A local energy with a node for a well between two plateaus

(a) A particle on the line has H = −d²/dx² + V with V = 4 tanh³x + 12 tanh²x (ħ²/2m = 1). E₀ < E₁ < … are its levels. Bound the excited level E₁.
(b) As in (a), with V = 4 tanh³x + 20 tanh²x.
(c) As in (a), with V = 4 tanh³x + 60 tanh²x.

Bounds are rounded outwards (lower ones down, upper ones up). Gaps and percentages come from the rounded numbers as printed.

(a) Put t = tanh x ∈ (−1, 1), so that t′ = 1 − t² and V = 4t³ + 12t², which tends to 8 on the left and 16 on the right.

Let ξ = P exp(−∫W dx) have one node. States that vanish at ξ's node form a subspace of codimension one, on which Barta's argument works on each side, so E₁ ≥ inf U with U = Hξ/ξ = V + W′ − W² + (2WP′ − P″)/P. W is chosen to cancel the pole, and primes mean d/dx.

Take P = t + 1/4 and W = 2t + 3/4. Then
  2WP′ − P″ = −6t³ − 3t²/2 + 6t + 3/2 = (6 − 6t²)(t + 1/4)
  V + W′ − W² = 4t³ + 6t² − 3t + 23/16
  U = 4t³ − 3t + 119/16
  U − 103/16 = 4t³ − 3t + 1 = 4(t + 1)(t − 1/2)² ≥ 0
so E₁ ≥ 103/16 > 6.437.

Upper bound. The eigenvalues of H on any two-dimensional subspace, its Ritz values, lie above E₀ and E₁ in turn. Take φ = e^(−2x/3) (sech x)^(5/3) and the orthogonal χ = (t + 2/5)φ. Matrix elements are taken as (g, Hh) = ∫(g′h′ + Vgh). Averaging over the normalized φ², (n + 10/3)⟨tⁿ⁺¹⟩ = n⟨tⁿ⁻¹⟩ − (4/3)⟨tⁿ⟩, so ⟨t⟩ = −2/5, ⟨t²⟩ = 23/65, ⟨t³⟩ = −31/130, ⟨t⁴⟩ = 269/1235 and ⟨t⁵⟩ = −461/2717. Then
  (φ, Hφ) = ⟨4t³ + 133t²/9 + 20t/9 + 4/9⟩ = −62/65 + 3059/585 − 8/9 + 4/9 = 249/65
  (φ, Hχ) = ⟨4t⁴ + 812t³/45 + 44t²/5 − t/3 − 22/45⟩ = 1076/1235 − 12586/2925 + 1012/325 + 2/15 − 22/45 = −4158/6175
  (χ, Hχ) = ⟨4t⁵ + 1004t⁴/45 + 3904t³/225 − 16t²/75 − 88t/45 + 121/225⟩ = −1844/2717 + 270076/55575 − 60512/14625 − 368/4875 + 176/225 + 121/225 = 437409/339625
  ‖χ‖² = ⟨t² + 4t/5 + 4/25⟩ = 23/65 − 8/25 + 4/25 = 63/325
The Ritz values solve (E − 249/65)(E − 6943/1045) = 274428/117325, so E₀ ≤ 14230/2717 − √((19109/13585)² + 274428/117325) < 3.160 and E₁ ≤ 14230/2717 + √((19109/13585)² + 274428/117325) < 7.316.

So 6.437 ≤ E₁ ≤ 7.316, a gap of 20% of the spacing E₁ − E₀ (4.36). Numerically (uncertified) E₁ ≈ 7.2933. On the same scale the lower bound misses it by 20%, and the upper by 0.52%.

(b) Put t = tanh x ∈ (−1, 1), so that t′ = 1 − t² and V = 4t³ + 20t², which tends to 16 on the left and 24 on the right.

Take P = t + 1/12 and W = 11t/4 + 5/16. Then
  2WP′ − P″ = −15t³/2 − 5t²/8 + 15t/2 + 5/8 = (15/2 − 15t²/2)(t + 1/12)
  V + W′ − W² = 4t³ + 155t²/16 − 55t/32 + 679/256
  U = 4t³ + 35t²/16 − 55t/32 + 2599/256
  U − 79/8 = 4t³ + 35t²/16 − 55t/32 + 71/256 = (t − 1/4)²(4t + 197/48) + (1/12)(t + 1/2)² ≥ 0
so E₁ ≥ 79/8 > 9.87.

Upper bound. Take φ = e^(−x/2) sech³x and the orthogonal χ = (t + 1/6)φ. Averaging over the normalized φ², (n + 6)⟨tⁿ⁺¹⟩ = n⟨tⁿ⁻¹⟩ − ⟨tⁿ⟩, so ⟨t⟩ = −1/6, ⟨t²⟩ = 1/6, ⟨t³⟩ = −1/16, ⟨t⁴⟩ = 1/16 and ⟨t⁵⟩ = −1/32. Then
  (φ, Hφ) = ⟨4t³ + 29t² + 3t + 1/4⟩ = −1/4 + 29/6 − 1/2 + 1/4 = 13/3
  (φ, Hχ) = ⟨4t⁴ + 98t³/3 + 25t²/3 − 9t/4 − 11/24⟩ = 1/4 − 49/24 + 25/18 + 3/8 − 11/24 = −35/72
  (χ, Hχ) = ⟨4t⁵ + 112t⁴/3 + 133t³/9 − 52t²/9 − 11t/6 + 121/144⟩ = −1/8 + 7/3 − 133/144 − 26/27 + 11/36 + 121/144 = 317/216
  ‖χ‖² = ⟨t² + t/3 + 1/36⟩ = 1/6 − 1/18 + 1/36 = 5/36
The Ritz values solve (E − 13/3)(E − 317/30) = 245/144, so E₀ ≤ 149/20 − √((187/60)² + 245/144) < 4.08 and E₁ ≤ 149/20 + √((187/60)² + 245/144) < 10.83.

So 9.87 ≤ E₁ ≤ 10.83, a gap of 14% of the spacing E₁ − E₀ (6.81). Numerically (uncertified) E₁ ≈ 10.791. On the same scale the lower bound misses it by 14%, and the upper by 0.57%.

(c) Put t = tanh x ∈ (−1, 1), so that t′ = 1 − t² and V = 4t³ + 60t², which tends to 56 on the left and 64 on the right.

Take P = t and W = 6t. Then
  2WP′ − P″ = 14t − 14t³ = (14 − 14t²)t
  V + W′ − W² = 4t³ + 18t² + 6
  U = 4t³ + 4t² + 20
  U − 20 = 4t³ + 4t² = 4t²(t + 1) ≥ 0
so E₁ ≥ 20.

Upper bound. Take φ = sech⁶x and the orthogonal χ = tφ. Averaging over the normalized φ², (n + 12)⟨tⁿ⁺¹⟩ = n⟨tⁿ⁻¹⟩, so ⟨t⟩ = 0, ⟨t²⟩ = 1/13, ⟨t³⟩ = 0, ⟨t⁴⟩ = 1/65 and ⟨t⁵⟩ = 0. Then
  (φ, Hφ) = ⟨4t³ + 96t²⟩ = 96/13
  (φ, Hχ) = ⟨4t⁴ + 102t³ − 6t⟩ = 4/65
  (χ, Hχ) = ⟨4t⁵ + 109t⁴ − 14t² + 1⟩ = 109/65 − 14/13 + 1 = 8/5
  ‖χ‖² = ⟨t²⟩ = 1/13
The Ritz values solve (E − 96/13)(E − 104/5) = 16/325, so E₀ ≤ 916/65 − √((436/65)² + 16/325) < 7.381 and E₁ ≤ 916/65 + √((436/65)² + 16/325) < 20.804.

So 20.000 ≤ E₁ ≤ 20.804, a gap of 6.0% of the spacing E₁ − E₀ (13.5). Numerically (uncertified) E₁ ≈ 20.7656. On the same scale the lower bound misses it by 5.7%, and the upper by 0.28%.